Weighted cluster bounds for the Hubbard model on a chain with triangles and five sites per cell at n = 1

Spin-½ electrons move on an infinite one-dimensional lattice with sites A, B, C, D and E in each cell. Each cell's bonds, with the far end's cell offset in brackets, are of four types:
  α: A–C, C–E
  β: A–D, D–E
  γ: A–E
  δ: B–D, B–D(1)
Coordination numbers are 3 for A and E, 2 for B and C, and 4 for D.

  H = −Σ_bonds t T_ij + Σ_sites U d_i,

with T_ij = Σ_σ (c†_iσ c_jσ + h.c.), n_i = n_i↑ + n_i↓ and d_i = n_i↑ n_i↓. Here t = 1 and U = 12. There is n = 1 electron per site, and e is the ground-state energy per site. How well do clusters of 2 to 8 sites, and stars, bound e from below?

Bounds are rounded outwards (lower ones down, upper ones up), and levels are rounded down unless marked “about”. Unless stated otherwise, gaps and percentages come from the printed numbers.

Single bonds. Sharing each site's terms equally among its bonds writes H − μ Σ n_i, with μ = 6, as a sum of two-site operators h.
  α, 2 per cell (1 = A, 2 = C): h = −T_12 + 4 d_1 + 6 d_2 − 2 n_1 − 3 n_2. With N = 0 to 4 electrons the lowest levels are 0, −2.5 − 0.5√5 ≥ −3.6181, −2.5 − 0.5√41 ≥ −5.7016, −2.5 − 0.5√5 ≥ −3.6181 and 0.
  β, 2 per cell (1 = A, 2 = D): h = −T_12 + 4 d_1 + 3 d_2 − 2 n_1 − 1.5 n_2. The levels are 0, −1.75 − 0.25√17 ≥ −2.7808, −1.75 − 0.25√113 ≥ −4.4076, −1.75 − 0.25√17 ≥ −2.7808 and 0.
  γ, 1 per cell (1 = A, 2 = E): h = −T_12 + 4(d_1 + d_2) − 2(n_1 + n_2). The levels are 0, −3, −2 − 2√2 ≥ −4.8285, −3 and 0.
  δ, 2 per cell (1 = B, 2 = D): h = −T_12 + 6 d_1 + 3 d_2 − 3 n_1 − 1.5 n_2. The levels are 0, −3.5, −2.25 − 0.25√145 ≥ −5.2604, −3.5 and 0.
A cell has ⟨Σ n_i⟩ = 5, so e ≥ [2 × (−5.7016) + 2 × (−4.4076) − 4.8285 + 2 × (−5.2604) + 6 × 5]/5 ≥ −1.1136.

Stars. Give each site its own terms, with μ = 6, and half of each of its bonds. Its neighbours then enter through a single orbital 2, with hopping ½√(Σt²).
  A and E: Σt² = 3 × 1², so h = −√0.75 T_12 + 12 d_1 − 6 n_1, with lowest level −3 − 2√3 ≥ −6.4642 at N = 2.
  B: Σt² = 2 × 1², so h = −√0.5 T_12 + 12 d_1 − 6 n_1, with lowest level −3 − √11 ≥ −6.3167 at N = 2.
  C: Σt² = 2 × 1², so h = −√0.5 T_12 + 12 d_1 − 6 n_1, with lowest level −3 − √11 ≥ −6.3167 at N = 2.
  D: Σt² = 4 × 1², so h = −T_12 + 12 d_1 − 6 n_1, with lowest level −3 − √13 ≥ −6.6056 at N = 2.
So e ≥ [2 × (−6.4642) − 6.3167 − 6.3167 − 6.6056 + 6 × 5]/5 ≥ −0.4335.

Upper bounds come from trial states. Uncorrelated sites, filled at random so as to minimize just the on-site terms, have energy 0. A Hartree–Fock state (local spins up to 0.49, a net spin of 0.10 per site) gives e ≤ −0.19760. Matrix-product states of bond dimension 16, 40 and 100 give e ≤ −0.24746, −0.24906 and −0.24908, the last with Sᶻ = 1/2 per cell. A gap is the distance from a lower bound to −0.24908, relative to the energy 0.24908 gained over the uncorrelated sites.

Anderson's clusters. Averaging a ground state over the lattice's symmetries keeps its energy and gives equivalent terms equal means. The equivalent sites are A ~ E. So if a cluster operator h has the same total coefficient, for each type of term, as one cell of H − μ Σ n_i, then 5e − 5μ = ⟨h⟩, which is at least the lowest level λ of h over all sectors of particle number and Sᶻ. Each bound has its own best μ, and a cluster's means refer to a mixture of the lowest states of h with the right density. Several clusters (I, II, …) may share h, and then their λ add. In equal sharing, each of them counts once for every symmetric copy that it has per cell. The table gives the lower bound on e when each total is shared equally, and when the shares are optimized. Sites are named by position, so B1 is site B of cell 1.
row | sites | shape | bonds | largest sector | equal weights | optimized | gap | seconds
(a) | A0 C0 E0; A0 B0 D0 | triangle; path | 2α 1γ; 1β 1δ | 9 | −0.54920 | −0.52083 | 109% | 0.1
(b) | A0 C0 D0 E0; A0 B0 D0 E0 | two triangles; triangle, one dangling site | 2α 2β 1γ; 2β 1γ 1δ | 36 | −0.51495 | −0.39834 | 60% | 0.2
(c) | A0 C0 D0 E0; B0 D0 B1 D1 | two triangles; path | 2α 2β 1γ; 3δ | 36 | −0.38675 | −0.34868 | 40% | 0.2
(d) | A0 B0 C0 D0 E0 | two triangles, one dangling site | 2α 2β 1γ 1δ | 100 | −0.38023 | −0.38023 | 53% | <0.1
(e) | B0 A1 B1 C1 D1 E1 | two triangles, two dangling sites | 2α 2β 1γ 2δ | 400 | −0.28034 | −0.28034 | 13% | 0.2
(f) | B0 D0 A1 B1 C1 D1 E1 | two triangles, three dangling sites | 2α 2β 1γ 3δ | 1225 | −0.31276 | −0.25857 | 3.8% | 2
(g) | A0 B0 C0 D0 E0 A1 D1 E1 | three triangles | 2α 4β 2γ 2δ | 4900 | −0.34071 | −0.29510 | 18% | 7
(h) | B0 D0 A1 B1 C1 D1 E1 D2 | two triangles, four dangling sites | 2α 2β 1γ 4δ | 4900 | −0.32777 | −0.25642 | 2.9% | 6
With equal weights (f), (g) and (h) each lose to some smaller cluster. Optimized, (f) with 7 sites beats every equal-weight row. At equal size, optimized (h) beats (g) despite having fewer bonds.

Number the sites as listed, from 1. Row (a) has bonds α 12 23, γ 13 in I and β 13, δ 23 in II. Its optimized weights, at μ = 2.4, round to
  h on I = −2(T_12 + T_23)/2 − T_13 + 13.76(d_1 + d_3)/2 + 12 d_2 − 3.63(n_1 + n_3)/2 − 2.4 n_2.
  h on II = −2 T_13 − 2 T_23 + 10.24 d_1 + 12 d_2 + 12 d_3 − 1.17 n_1 − 2.4 n_2 − 2.4 n_3.
With 0, 1, 2, … electrons the lowest levels are about 0.00, −4.04, −6.757, −6.758, −2.31, 3.76, 13.70 on I; 0.00, −4.99, −7.79, −7.846, −0.28, 9.99, 22.30 on II. The proved minima give e ≥ [−6.75814 − 7.84602 + 2.4 × 5]/5 ≥ −0.52084. Keeping more decimals of the minima gives −0.52083.

Row (b) has bonds α 12 24, β 13 34, γ 14 in I and β 13 34, γ 14, δ 23 in II. Its optimized weights, at μ = 5.82, round to
  h on I = −2(T_12 + T_24)/2 − 0.74(T_13 + T_34)/2 − 0.95 T_14 + 23.49(d_1 + d_4)/2 + 12 d_2 − 0.16 d_3 − 11.16(n_1 + n_4)/2 − 5.82 n_2 + 0.08 n_3.
  h on II = −1.26(T_13 + T_34)/2 − 0.05 T_14 − 2 T_23 + 0.51(d_1 + d_4)/2 + 12 d_2 + 12.16 d_3 − 0.48(n_1 + n_4)/2 − 5.82 n_2 − 5.9 n_3.
The levels are about 0.00, −7.66, −13.88, −17.519, −17.520, −17.524, −12.79, −5.67, 1.53 on I; 0.00, −7.91, −13.07, −13.39, −13.571, −13.567, −13.50, −8.00, 0.27 on II. The proved minima give e ≥ [−17.52378 − 13.57129 + 5.82 × 5]/5 ≥ −0.39902. A separate certificate, not shown, has less rounded coefficients, and its own minima over all particle numbers give −0.39834.

Row (c) has bonds α 12 24, β 13 34, γ 14 in I and δ 12 14 34 in II. Its optimized weights, at μ = 5.51, round to
  h on I = −2(T_12 + T_24)/2 − 2(T_13 + T_34)/2 − T_14 + 24(d_1 + d_4)/2 + 12 d_2 + 4.49 d_3 − 11.02(n_1 + n_4)/2 − 5.51 n_2 − 2.4 n_3.
  h on II = −0.61 T_12 − T_14 − 0.39 T_34 + 11.62 d_1 + 0.38 d_3 + 0.34 d_2 + 7.17 d_4 − 5.53 n_1 + 0.02 n_3 + 0.05 n_2 − 3.16 n_4.
The levels are about 0.00, −7.77, −14.14, −17.96, −20.052, −17.83, −12.48, −4.99, 2.63 on I; 0.00, −5.95, −9.217, −9.243, −9.242, −8.81, −8.35, −4.28, 2.27 on II. The proved minima give e ≥ [−20.05161 − 9.24273 + 5.51 × 5]/5 ≥ −0.34887. A separate certificate with less rounded coefficients gives −0.34868.

Row (h) has bonds α 35 57, β 36 67, γ 37, δ 12 16 46 48. In its certificate, at μ = 5.93, h is the sum over rows of the coefficient times the average of the operators.
operators | equal share | mean at equal shares (uncertified) | optimized coefficient, rounded
T_ij on δ bonds, total −2:
  T_12, T_48 | 1/2 | 0.73 | −0.39
  T_16, T_46 | 1/2 | 0.27 | −1.61
d_i on D, total 12:
  d_2, d_8 | 2/3 | 0.02 | −0.1
  d_6 | 1/3 | 0.04 | 12.1
n_i on D, total −5.93:
  n_2, n_8 | 2/3 | 1.00 | 0.05
  n_6 | 1/3 | 1.00 | −5.98
The terms that leave no choice add −2(T_35 + T_57)/2 − 2(T_36 + T_67)/2 − T_37 + 24(d_3 + d_7)/2 + 12(d_1 + d_4)/2 + 12 d_5 − 11.86(n_3 + n_7)/2 − 5.93(n_1 + n_4)/2 − 5.93 n_5.
The levels are about 0.00, −8.55, −15.93, −21.24, −25.12, −28.25, −30.929, −30.932, −30.932, −30.932, −30.929, −28.18, −25.04, −20.44, −14.12, −7.05, 0.70. The proved minimum gives e ≥ [−30.93212 + 5.93 × 5]/5 ≥ −0.25643. A separate certificate with less rounded coefficients gives −0.25642. Equal weights let ⟨T_12⟩ exceed ⟨T_16⟩ by 0.46, and the optimum brings both to about 0.41.

Reweighting (h) gains 0.07135, or 91% of its gap at equal weights. By the unrounded bounds of separate runs, reweighting only T_ij gives 22% of that gain, only d_i gives 7% and only n_i gives under 1%. Reweighting all but T_ij gives 17%, all but d_i gives 22% and all but n_i gives 57%.

The gap 0.00734 of (h) splits among the terms of H by the difference of their uncertified means:
term | coefficient per site | mean in the bound | in the best trial state | part of the gap
T_ij on α bonds | −0.4 | 0.44954 | 0.44996 | −0.00017
T_ij on β bonds | −0.4 | 0.37419 | 0.36683 | 0.00294
T_ij on γ bonds | −0.2 | 0.01044 | 0.01016 | 0.00006
T_ij on δ bonds | −0.4 | 0.40628 | 0.37640 | 0.01195
d_i on A and E | 4.8 | 0.01937 | 0.01906 | −0.00149
d_i on B | 2.4 | 0.01560 | 0.01539 | −0.00050
d_i on C | 2.4 | 0.01532 | 0.01533 | 0.00002
d_i on D | 2.4 | 0.02936 | 0.02710 | −0.00542
These approximate parts add up to 0.00739.

Result: −0.25642 ≤ e ≤ −0.24908, a gap of 2.9%. The lower bound comes from the separate certificate for row (h). The best mean-field energy found, −0.19760, is too high by 0.05148 to 0.05882.